Lower bounds from spin-reflection positivity for a C₉H₉ radical with one square in the Hubbard model

The molecule is C₉H₉, with the SMILES [CH2]C(=C)C1=C(C=C)C=C1. Its nine carbons, numbered in that order, have one π orbital each, and the nine bonds are 1–2–3, 4–5–6–7, 8–9, 2–4, 4–9 and 5–8. The Hamiltonian is H = −t Σ hᵢⱼ + U Σ nᵢ↑nᵢ↓, where hᵢⱼ = Σσ (c†ᵢσ cⱼσ + h.c.) hops along a bond. Here t = 1 and U = 1, so energies are in units of t.

E(M) is the lowest energy of this finite lattice model with nine π electrons and Sᶻ = M, that is, with total spin at least M. We certify these energies and the spin gap.

Bounds are rounded outwards (lower ones down, upper ones up), unless marked ≈. Differences and percentages come from the printed numbers.

Atoms 1, 3, 4, 6 and 8 form one sublattice, against four in the other, and we start from half the difference, M = 1/2. Exchange particles and holes for the down spins, with a sign on one sublattice. A state becomes a 126×126 matrix W, indexed by the occupations a of five up electrons and b of five down holes. H acts as L(W) = TW + WT + D∘W, where T is the spinless hopping, ∘ multiplies entries, and D(a, b) = 5 − a·b. The cross term is minus a Gram matrix.

Replacing a Hermitian W by |W| can't raise that term and changes no other, so some lowest state has W₀ ⪰ 0 (Lieb). If W ≻ 0 and L(W) ⪰ eW, then E(1/2) tr(W₀W) = tr(W₀L(W)) ≥ e tr(W₀W). This matrix form of Barta's bound needs only 126×126 factorizations for 15,876 amplitudes. The Hückel levels are ±2.343, ±1.531, ±1.080 and 0 (three times). W = 1 has L(W) = 2T, so the lowest five give e ≈ 2×(−4.954) = −9.908. The best determinant found gives −8.05049 and a converged Lanczos vector −8.16774. Errors below are measured from the latter, as shares of the correlation energy between the two, 0.11725.

The matrix exp(−βT) is a projected spin-density-wave state, and multiplying its entries by exp(−gD), a Gutzwiller factor, keeps it positive. With tr W² = 1 and δ = 10⁻⁷ added to the diagonal, the largest e and the Rayleigh quotient bracket E(1/2) (a dash is below −100):

β | g = 0 | g = 0.05 | g = 0.1 | g = 0.2 | g = 0.3
0.3 | [−8.92, −4.8] | [−8.96, −4.7] | [−8.99, −4.5] | [−9.05, −4.2] | [−9.11, −3.9]
0.5 | [−8.61, −6.5] | [−8.64, −6.4] | [−8.67, −6.2] | [−8.74, −5.9] | [−8.81, −5.6]
0.7 | [−8.63, −7.39] | [−8.48, −7.31] | [−8.49, −7.21] | [−8.55, −6.9] | [−8.63, −6.6]
1.5 | [–, −8.04] | [−29, −8.077] | [−12.3, −8.090] | [−8.30, −8.05] | [−8.36, −7.95]
3 | [–, −8.02] | [−46, −8.080] | [−22, −8.122] | [−14.1, −8.150] | [−12.3, −8.105]
10 | [–, −8.00] | [−71, −8.06] | [−57, −8.107] | [−47, −8.142] | [−47, −8.104]

The best lower bound here, at β = 1.5 and g = 0.2, errs by 113%, and the best upper bound, at β = 3 and g = 0.2, by 15%. The latter state's own lower bound is worse than that of W = 1. Lanczos vectors grown from W = 1 needn't be positive, so δ is tuned for their lower bounds.

steps | least eigenvalue of W | δ | E(1/2) ≥ | error | E(1/2) ≤ | error
4 | −0.03 | 0.1 | −8.69 | 445% | −7.234 | 796%
8 | −0.005 | 0.03 | −8.29 | 104% | −8.151 | 14%
12 | −3×10⁻⁴ | 0.003 | −8.203 | 30% | −8.1642 | 3.0%
16 | −4×10⁻⁴ | 0.01 | −8.210 | 36% | −8.1648 | 2.5%
24 | −10⁻⁴ | 0.003 | −8.189 | 18% | −8.1662 | 1.3%
32 | −10⁻⁴ | 0.003 | −8.188 | 17% | −8.16760 | 0.12%

After 84 Lanczos steps, W's eigenvalues begin 0.802, 0.451, 0.347, 0.084 and 0.069. With δ = 10⁻⁷ it proves −8.16775 ≤ E(1/2) ≤ −8.16774, in 0.1 s. Other sectors go the same way.

M | size of W | free electrons | E(M) ≥ | E(M) ≤ | E(M) − E(M − 1)
1/2 | 126 | −9.908 | −8.1678 | −8.1677 | –
3/2 | 84 | −9.908 | −8.1420 | −8.1419 | [0.0257, 0.0259]
5/2 | 36 | −7.748 | −6.4009 | −6.4008 | [1.7410, 1.7412]
7/2 | 9 | −4.686 | −3.9027 | −3.9026 | [2.4981, 2.4983]
9/2 | 1 | 0.000 | 0.0000 | 0.0000 | [3.9026, 3.9027]

So the ground state is a doublet, and the lowest state of higher spin is 0.0257 to 0.0259 above it, against 0.000 for free electrons.